Casimir bounds for Fe₅ as a centred tetrahedron

All 5 sites are Fe³⁺ (s = 5/2). H = Σ J Sᵢ·Sⱼ over 10 bonds (model values, cm⁻¹):
J = 50 on 1–5, 2–5, 3–5, 4–5
J = 20 on 1–2, 1–3, 1–4, 2–3, 2–4, 3–4
Bound E₀, the lowest of its 7776 energies, by splitting H into solvable pieces.

Bounds are rounded outwards (lower ones down, upper ones up). Gaps come from the printed bounds.

If H is a sum of pieces, E₀ is at least the sum of their lowest eigenvalues. S(A) sums the spins on the sites A, so S(A)² = Σ s(s+1) + 2Σ Sᵢ·Sⱼ. Two such spins of sizes a and b, coupled to c (written a ⊗ b → c), have S(A)·S(B) = [c(c+1) − a(a+1) − b(b+1)]/2. Images are under the 24 symmetries generated by (3 4), (1 2) and (2 3).

Minimizing each bond, E₀ ≥ −6×20×(5/2)×(5/2 + 1) − 4×50×(5/2)×(5/2 + 1) = −2800. That would need S₁·S(2,3,4,5) = −4×8.75 = −35, below its minimum −27.5.

A star is a site with some of its neighbours. A linear program shares the couplings among stars:
  10 S₁·S(2,3,4,5) ≥ −10×(5/2)×(10 + 1) = −275; likewise S₂·S(1,3,4,5), S₃·S(1,2,4,5) and S₄·S(1,2,3,5)
  40 S₅·S(1,2,3,4) ≥ −40×(5/2)×(10 + 1) = −1100
Pairs in several pieces get their full J: 2×10 = 20 on 1–2; 40 + 10 = 50 on 1–5 (and pairs equivalent by symmetry). So E₀ ≥ −4×275 − 1100 = −2200. No weights do better: ⟨Sᵢ·Sⱼ⟩ = −6.875 on 1–2, 1–3, 1–4, 1–5, 2–3, 2–4, 2–5, 3–4, 3–5, 4–5 obeys all such inequalities at this energy. But it makes S(1…5)² = 43.75 + 2×(−10×6.875) = −93.75, below its minimum 0.75.

Adding cliques:
  20 S₅·S(1,2,3,4) ≥ −20×(5/2)×(10 + 1) = −550
  5 S(1,2,3,5)² ≥ 0; likewise S(1,2,4,5)², S(1,3,4,5)² and S(2,3,4,5)²
Pairs in several pieces get their full J: 2×10 = 20 on 1–2; 20 + 3×10 = 50 on 1–5 (and pairs equivalent by symmetry). Subtract the squares' s(s+1) terms, 80×8.75 = 700. So E₀ ≥ −550 − 700 = −1250. Bicliques such as S(1,2)·S(3,4,5) gain nothing.

S(A)², S(B)² and S(A)·S(B) commute, so mixed pieces are solvable too, bonded or not:
  50 S₅·S(1,2,3,4) + 10 S(1,2,3,4)² is least at 5/2 ⊗ 6 → 7/2: 50×(−17.5) + 10×42 = −455
Subtract the squares' s(s+1) terms, 40×8.75 = 350. So E₀ ≥ −455 − 350 = −805.

Any state's mean energy bounds E₀ from above. A collinear state with 2, 3, 4 down frustrates 1–5, 2–3, 2–4, 3–4 and gives −3×312.5 − 3×125 + 3×125 + 312.5 = −625. In a coupled state Sᵢ acts as gᵢS(A) (projection theorem), with g = 1 at first. Joining A to B adds the energy K times the product S(A)·S(B), where K = Σ J gᵢgⱼ over the bonds between them:
  Align S(1,3,4) to 15/2: g = 1/3, inner bonds 3×20×6.25 = 375.
  S(1,3,4) with S₂, 15/2 ⊗ 5/2 → 6: product (42 − 63.75 − 8.75)/2 = −15.25, K = 3×20×(1/3) = 20, energy −305; g scales by (63.75 − 15.25)/42 = 97/84 and −13/84.
  S(1,2,3,4) with S₅, 6 ⊗ 5/2 → 7/2: product (15.75 − 42 − 8.75)/2 = −17.5, K = 3×50×(97/252) + 50×(−13/84) = 50, energy −875.
So E₀ ≤ 375 − 305 − 875 = −805, with S = 7/2.

method | certified E₀ | relative gap to −805.00
10 bonds | ≥ −2800.00 | 248%
+ 55 stars | ≥ −2200.00 | 173%
+ 16 cliques | ≥ −1250.00 | 55%
+ 25 bicliques | ≥ −1250.00 | 55%
1 piece as above | ≥ −805.00 | 0
SDP, ⟨O†O⟩ ≥ 0 for O linear in the spins (2 moments, <0.1 s) | ≥ −896.88 | 11%
SDP, O quadratic (9 moments, <0.1 s) | ≥ −805.63 | 0.078%
collinear | ≤ −625.00 | 22%
coupled | ≤ −805.00 | 0

The bounds meet: E₀ = −805 cm⁻¹ exactly, and the coupled state minimizes every piece of the last split at once.